A lower bound from overlapping impurity models for an acyclic C₁₂H₁₄ non-Kekulé diradical in the Hubbard model

The molecule is C₁₂H₁₄, with the SMILES [CH2]C(=C)C(=CC=C)C([CH2])=CC=C. Its 12 carbons, numbered in that order, have one π orbital each, and the 11 bonds are 1–2–3, 4–5–6–7, 8–9, 10–11–12, 2–4, 4–8 and 8–10. The Hamiltonian is H = −t Σ hᵢⱼ + U Σ nᵢ↑nᵢ↓, where hᵢⱼ = Σσ (c†ᵢσ cⱼσ + h.c.) hops along a bond. Here t = 1 and U = 2, so energies are in units of t.

We bound E₀, the lowest energy of this finite lattice model with 12 π electrons, by writing H as small impurity models plus free electrons.

Bounds are rounded outwards (lower ones down, upper ones up). Gaps and their percentages come from the printed numbers.

The Hückel levels are ±2.220, ±1.642, ±1.414, ±1.089, ±0.436 and 0 (twice), so 12 free electrons leave an open shell, with two in the two orbitals at 0. The best determinant found, with Sᶻ = 1, gives −8.343 and a Lanczos vector of spin 1 over 853,776 determinants gives E₀ ≤ −9.014. The difference, 0.671, serves as the correlation energy.

Let P be the spin-summed density matrix of free electrons at a temperature τ. For τ = 0.5, the best of seven tried for single atoms, the chemical potential is 0.00 and the occupations, each rounded from its full value, are 1.98, 1.93, 1.89, 1.80, 1.41, 1.00 (×2), 0.59, 0.20, 0.11, 0.07 and 0.02. In P, atom i is tied to just one other orbital, its bath fᵢ ∝ Σ Pᵢⱼcⱼ over j ≠ i. Since 2n↑n↓ = (n − 1)² + (n − 1), we take from H, for each atom, the two-orbital piece (nᵢ − 1)² − vΣσ(c†ᵢσfᵢσ + h.c.), with fᵢ normalized. What remains has no interaction, and the lowest energies of all the parts add up to a lower bound, although the fᵢ overlap. A piece's lowest energy is 0.5 − √(0.25 + 4v²). Below, fᵢ is row i of 100P, rounded and without its smallest entries, for the first of the equivalent atoms; v is tuned; and the slack is the piece's mean in the symmetry-averaged trial state less its bound.

atoms | fᵢ ∝ | v | energy ≥ | slack
1, 3 | 57c₂ − 8c₅ − 6c₈ | 0.24 | −0.1932 | 0.106
2 | 57c₁ + 57c₃ + 42c₄ − 6c₆ − 6c₉ − 5c₁₀ | 1.01 | −1.5810 | 0.079
4 | 53c₅ + 43c₈ + 42c₂ − 11c₇ − 6c₁₁ | 0.45 | −0.5296 | 0.093
5 | 54c₆ + 53c₄ − 9c₉ − 8c₁ − 8c₃ − 7c₁₀ | 0.45 | −0.5296 | 0.090
6 | 65c₇ + 54c₅ − 6c₂ − 6c₈ | 0.62 | −0.8371 | 0.052
7 | 65c₆ − 11c₄ | 0.37 | −0.3931 | 0.061
8 | 59c₉ + 49c₁₀ + 43c₄ − 10c₁₂ − 6c₁ − 6c₃ − 6c₆ | 0.82 | −1.2146 | 0.070
9 | 59c₈ − 10c₁₁ − 9c₅ − 6c₂ | 0.23 | −0.1795 | 0.100
10 | 55c₁₁ + 49c₈ − 7c₅ − 5c₂ | 0.33 | −0.3281 | 0.134
11 | 65c₁₂ + 55c₁₀ − 10c₉ − 6c₄ | 0.79 | −1.1573 | 0.054
12 | 65c₁₁ − 10c₈ | 0.27 | −0.2360 | 0.091

The 12 pieces add up to at least −7.3723. H's one-body matrix less theirs has eigenvalues e = ±0.8618, ±0.3753, ±0.1498, ±0.0286, ±0.0004 and 0 (twice), and the remainder is Σ e(n − 1) over those orbitals. With 12 electrons Σ e(n − 1) is at least −2.832, so E₀ ≥ −2.832 − 7.3723 = −10.2043. The 12 pieces' slacks add up to 1.036, which is 87% of the 1.1903 between this and the upper bound.

With P unrounded, τ sets how far the baths reach. A piece can also be a bond with its baths (orthogonalized to it and each other), any one-body terms and tuned shares of U. Each bound is found and verified in about 0.4 s for atoms and 1.9 s for bonds, and gaps are shares of the correlation energy.

τ | neighbours' share of Σ Pᵢⱼ², i ≠ j | E₀ ≥ from 12 atoms | gap | E₀ ≥ from 11 bonds | gap
0.1 | 90% | −10.500 | 221% | −9.405 | 58%
0.2 | 92% | −10.356 | 200% | −9.396 | 57%
0.3 | 95% | −10.238 | 182% | −9.393 | 56%
0.5 | 98% | −10.212 | 179% | −9.350 | 50%
0.7 | 99% | −10.287 | 190% | −9.324 | 46%
1 | 99.5% | −10.398 | 206% | −9.341 | 49%
2 | >99.9% | −10.549 | 229% | −9.433 | 62%

At τ = 0.7, the 13 connected triples with their baths (up to six orbitals, 65 s) give E₀ ≥ −9.163, a gap of 22%. Without baths, the bounds and gaps are −13.603 (684%) for atoms, −11.937 (436%) for bonds, −10.370 (202%) for triples and −9.505 (73%) for connected sets of four. At best, −9.163 ≤ E₀ ≤ −9.014. At other U, the best of those temperatures give:

U | best determinant | E₀ ≤ | τ | E₀ ≥ from atoms | gap | τ | E₀ ≥ from bonds | gap
0.5 | −12.214 | −12.269 | 0.1 | −12.572 | 551% | 0.1 | −12.338 | 125%
1 | −10.850 | −11.062 | 0.2 | −11.690 | 296% | 0.1 | −11.220 | 75%
4 | −5.103 | −6.199 | 1 | −7.862 | 152% | 1 | −6.639 | 40%
8 | −2.699 | −3.559 | 2 | −4.993 | 167% | 2 | −3.920 | 42%